Is Seidl's plan optimal for three particles with a Gaussian repulsion?

On a continuous line, the unit cells from x = 0 to 9 have constant densities ρ = A 0.1, B 0.1, C 0.2, D 0.3, E 0.6, F 0.4, G 0.3, H 0.3, J 0.7. Pairs at distance d repel with w = exp(−d²/42.25). V is the least mean repulsion of any plan, a joint distribution of the 3 positions with density ρ.

Bounds on V are rounded outwards (lower ones down, upper ones up), and percentages come from the printed numbers. Numbers after “at least” are rounded down, and those after “within” up, as is the constant κ.

With ∫xρ = 16.8 and ∫x²ρ = 109.800, the mean d² of a pair is at most (109.800 − 282.24/3) = 15.72, which would need a fixed centre of mass. As w is falling and convex in d², V ≥ 2.067.

The running totals of ρ are 0.1, 0.2, 0.4, 0.7, 1.3, 1.7, 2, 2.3, 3. Seidl's plan puts particles where they reach t, t + 1 and t + 2, for t uniform in (0, 1), moving linearly through
t | positions | repulsion, at the unrounded positions
0 | 0, 4.5, 7 | 1.795
0.1 | 1, 4.67, 7.33 | 1.960
0.2 | 2, 4.83, 7.67 | 2.122
0.3 | 2.5, 5, 8 | 2.159
0.4 | 3, 5.25, 8.14 | 2.242
0.7 | 4, 6, 8.57 | 2.375
1 | 4.5, 7, 9 | 2.391
Integrating over t gives V ≤ 2.233940. The plan would be optimal if w were convex in d, but w is concave below d ≈ 4.60. The tangent at d = 7.29 stays under w down to 0, and using it on that stretch makes w convex and gives V ≥ 1.982868. The two differ because neighbours come within 2.00.

A plan on cell centres becomes a continuous one, with the same distances, when all particles slide together across their cells. This one gives V ≤ 2.186:
probability | cells | d | repulsion, rounded
0.1 | AGH | 6, 7, 1 | 0.427 + 0.314 + 0.977 = 1.718
0.1 | BGH | 5, 6, 1 | 0.553 + 0.427 + 0.977 = 1.957
0.1 | CFJ | 3, 6, 3 | 0.808 + 0.427 + 0.808 = 2.043
0.1 | CGH | 4, 5, 1 | 0.685 + 0.553 + 0.977 = 2.215
0.3 | DFJ | 2, 5, 3 | 0.910 + 0.553 + 0.808 = 2.271
0.3 | EEJ | 0, 4, 4 | 1.000 + 0.685 + 0.685 = 2.370

For a lower bound, take any plan and round each coordinate up or down at random, independently and without bias, to a mesh of spacing h. That adds a variance of h²/6 on average, so if w″ ≤ κ the repulsion rises by at most κh²/6 for each pair, or κh²/2 in all. Here w″ peaks at d² = 63.375, and κ = 0.0212 suffices. Whatever the plan, each cell's weight goes equally to its ends, giving node occupations m. So for any potential u on the nodes, the rounded plan costs at least the mesh bound, Σmu + min(repulsion − Σu), minimized over all their configurations. For h = 1, with an optimal u rounded:
x = 0, 1, 2, 3, 4, 5, 6, 7, 8, 9: m = 0.05, 0.1, 0.15, 0.25, 0.45, 0.5, 0.35, 0.3, 0.5, 0.35; u = 0, 0.226, 0.48, 0.73, 0.928, 1.036, 1.036, 0.947, 0.771, 0.516
Rounded down, Σmu is 2.4255 and the minimum is −0.2673, with particles at 2, 7 and 7.

Finer meshes, with upper bounds from sliding plans across cells of side h (the best of which stands for V in gap/V), give
h | nodes | mesh bound | κh²/2, rounded up | V ≥ | V ≤ | gap/V | time
1 | 10 | 2.158 | 0.011 | 2.147 | 2.186 | 1.8% | 0.01 s
1/2 | 19 | 2.1709 | 0.0027 | 2.1682 | 2.1774 | 0.42% | 0.01 s
1/4 | 37 | 2.17361 | 0.00067 | 2.17294 | 2.17526 | 0.11% | 0.03 s
1/8 | 73 | 2.17429 | 0.00017 | 2.17412 | 2.17471 | 0.027% | 0.09 s
1/16 | 145 | 2.174466 | 0.000042 | 2.174424 | 2.174569 | 0.0067% | 0.4 s
1/32 | 289 | 2.174508 | 0.000011 | 2.174497 | 2.174535 | 0.0017% | 4 s

In the finest mesh plan, particles can coincide, and the centre of mass has variance 0.13, against 0.67 in Seidl's. A particle's mean distance to its nearest neighbour, by its cell, is (uncertified)
cell | A | B | C | D | E | F | G | H | J
Seidl's plan | 4.08 | 3.25 | 2.52 | 2.12 | 2.46 | 2.19 | 2.13 | 2.75 | 2.57
mesh plan | 6.21 | 5.12 | 3.52 | 1.88 | 0.50 | 1.94 | 1.00 | 1.00 | 3.32

The best of these bounds are 2.174497 ≤ V ≤ 2.174535, so Seidl's plan is too high by at least 2.7%. Changing the range in w = exp(−d²/s), and taking the better of the mesh h = 1/16 and the bounds from Seidl's plan:
s | V ≥ | V ≤ | Seidl's plan | which is
4 | 0.42187 | 0.42221 | 0.42221 | within 0.081%, but not proved optimal
16 | 1.47709 | 1.47734 | 1.51589 | too high by at least 2.6%
110.25 | 2.6260 | 2.6262 | 2.6617 | too high by at least 1.3%
380.25 | 2.8812 | 2.8813 | 2.8950 | too high by at least 0.47%